A correlation in the hard-core lattice gas on the square lattice with axial second neighbours

The infinite square lattice with axial second neighbours has a site at each integer (x,y). Sites that differ by (1,0) or (0,1) share a bond of type 1, and those that differ by (2,0) share a bond of type 2. Each site holds n = 0 or 1 particles. The Boltzmann weight has a factor (1 − nᵢnⱼ) for each bond of type 1, (2/3)^(nᵢnⱼ) for each bond of type 2 and (1/2)^nᵢ for each site. Bound ⟨nᵢnⱼ⟩ on sites (0,0) and (1,1), averaged over the lattice's symmetries, in any periodic Gibbs state.

Bounds are rounded outwards (lower ones down, upper ones up), and the gaps between them come from the printed numbers.

Averaging over lattice symmetries keeps a state Gibbs. In a Gibbs state any finite set of free sites has Boltzmann probabilities given its boundary (the Dobrushin–Lanford–Ruelle equations), but the boundary's distribution is unknown. So any quantity's average lies between its least and greatest conditional mean, and terms that average to zero by symmetry may be added to it first. The tables give these conditional means, with one boundary state for each distinct row of means, and in each ⟨X⟩ is the wanted average. Boundary states that break an exclusion, or leave the free sites no allowed state, cannot occur and are left out.

Let site 0 = (0,0) be free, with the boundary 1 = (1,0), 2 = (−1,0), 3 = (0,1), 4 = (0,−1), 5 = (2,0), 6 = (−2,0). Take X = (n₁n₃ + n₁n₄ + n₂n₃ + n₂n₄)/4, Y = n₀, V = (n₁ + n₂)/2 and W = (n₅ + n₆)/2. By symmetry ⟨Y⟩ = ⟨V⟩ and ⟨V⟩ = ⟨W⟩.
boundary | odds 0:1 | X | Y | V | W | X + (27/40)(Y − V) − (4/39)(V − W)
000000 | 2:1 | 0 | 1/3 | 0 | 0 | 0.225
000001 | 3:1 | 0 | 1/4 | 0 | 1/2 | 0.220
000011 | 9:2 | 0 | 2/11 | 0 | 1 | 1933/8580
000100 | 1:0 | 0 | 0 | 0 | 0 | 0
000101 | 1:0 | 0 | 0 | 0 | 1/2 | 0.051
000111 | 1:0 | 0 | 0 | 0 | 1 | 0.103
010000 | 1:0 | 0 | 0 | 1/2 | 0 | −0.389
010010 | 1:0 | 0 | 0 | 1/2 | 1/2 | −0.338
010100 | 1:0 | 1/4 | 0 | 1/2 | 0 | −0.139
010110 | 1:0 | 1/4 | 0 | 1/2 | 1/2 | −0.088
011100 | 1:0 | 1/2 | 0 | 1/2 | 0 | 0.111
011110 | 1:0 | 1/2 | 0 | 1/2 | 1/2 | 0.163
110000 | 1:0 | 0 | 0 | 1 | 0 | −0.778
110100 | 1:0 | 1/2 | 0 | 1 | 0 | −0.278
111100 | 1:0 | 1 | 0 | 1 | 0 | 0.222
X is least at 000000, 000001 and seven other rows, so ⟨X⟩ ≥ 0. X + (27/40)(Y − V) − (4/39)(V − W) is greatest at 000011, so ⟨X⟩ ≤ 1933/8580.

Let sites 0 = (0,0) and 1 = (1,0) be free, with the boundary 2 = (−1,0), 3 = (0,1), 4 = (0,−1), 5 = (2,0), 6 = (−2,0), 7 = (1,1), 8 = (1,−1), 9 = (3,0). Take X = (n₀n₇ + n₀n₈ + n₁n₃ + n₁n₄)/4, Y = (n₀ + n₁)/2, V = (n₃ + n₄ + n₇ + n₈)/4 and W = (n₂ + n₅)/2. By symmetry ⟨Y⟩ = ⟨V⟩ and ⟨W⟩ = ⟨V⟩.
boundary | odds 00:01:10 | X | Y | V | W | X + (4/17)(Y − V) + (1/17)(W − V)
00000000 | 2:1:1 | 0 | 1/4 | 0 | 0 | 1/17
00000001 | 6:2:3 | 0 | 5/22 | 0 | 0 | 0.053
00000010 | 2:0:1 | 1/12 | 1/6 | 1/4 | 0 | 0.049
00000110 | 2:0:1 | 1/6 | 1/6 | 1/2 | 0 | 1/17
00001001 | 3:1:1 | 0 | 1/5 | 0 | 0 | 0.047
00001010 | 3:0:1 | 1/16 | 1/8 | 1/4 | 0 | 0.018
00001110 | 3:0:1 | 1/8 | 1/8 | 1/2 | 0 | 0.007
00010000 | 3:0:1 | 0 | 1/8 | 0 | 1/2 | 1/17
00010010 | 3:0:1 | 1/16 | 1/8 | 1/4 | 1/2 | 0.048
00010110 | 3:0:1 | 1/8 | 1/8 | 1/2 | 1/2 | 0.037
00011000 | 9:0:2 | 0 | 1/11 | 0 | 1/2 | 0.051
00011010 | 9:0:2 | 1/22 | 1/11 | 1/4 | 1/2 | 0.023
00011110 | 9:0:2 | 1/11 | 1/11 | 1/2 | 1/2 | −0.005
00100100 | 1:0:0 | 0 | 0 | 1/2 | 0 | −0.147
00110000 | 1:0:0 | 0 | 0 | 1/4 | 1/2 | −0.044
00110100 | 1:0:0 | 0 | 0 | 1/2 | 1/2 | −0.118
10010000 | 1:0:0 | 0 | 0 | 0 | 1 | 1/17
10010010 | 1:0:0 | 0 | 0 | 1/4 | 1 | −0.015
10010110 | 1:0:0 | 0 | 0 | 1/2 | 1 | −0.088
X is least at 00000000, 00000001 and nine other rows, so ⟨X⟩ ≥ 0. X + (4/17)(Y − V) + (1/17)(W − V) is greatest at 00000000, 00000110 and two other rows, so ⟨X⟩ ≤ 1/17.

Using every such identity gives a linear program for the boundary states' probabilities. Each row below adds one set of free sites, which replaces any that it contains. Gaps are relative to |⟨nᵢnⱼ⟩|, which is 0.0358 at the last row's midpoint.
region added | unknowns | ⟨nᵢnⱼ⟩ ≥ | ⟨nᵢnⱼ⟩ ≤ | gap | time
each single site | 18 | 0.000 | 0.120 | 335% | 0.01 s
(0,0), (1,0) | 30 | 0.000 | 0.055 | 154% | 0.01 s
(0,0), (2,0) | 132 | 0.000 | 0.048 | 134% | 0.04 s
(0,0), (0,1) | 192 | 0.014 | 0.045 | 87% | 0.07 s
(0,0), (1,0), (2,0) | 138 | 0.014 | 0.044 | 84% | 0.04 s
(0,0), (1,0), (0,1) | 414 | 0.031 | 0.042 | 31% | 0.4 s
(0,0), (1,0), (0,1), (1,1) | 196 | 0.031 | 0.042 | 31% | 0.1 s
(0,0), (1,0), (2,0), (0,1), (1,1) | 840 | 0.0322 | 0.0389 | 19% | 3 s
(0,0), (1,0), (2,0), (0,1), (1,1), (2,1) | 332 | 0.0322 | 0.0389 | 19% | 0.2 s
(2,−1), (0,0), (1,0), (2,0), (3,0), (4,0), (2,1) | 1,142 | 0.0327 | 0.0388 | 17% | 5 s

In row 8, the range is [0.0000, 0.1112] from one region and its own symmetries alone, [0.0250, 0.0466] with identities between single sites and [0.0309, 0.0405] with some of those between pairs. With the weight (2/3)^(nᵢnⱼ) changed to w^(nᵢnⱼ), row 8 gives [0.0266, 0.0342] at w = 1/3, [0.0295, 0.0352] at w = 1/2, [0.0342, 0.0422] at w = 4/5 and [0.0351, 0.0444] at w = 7/8.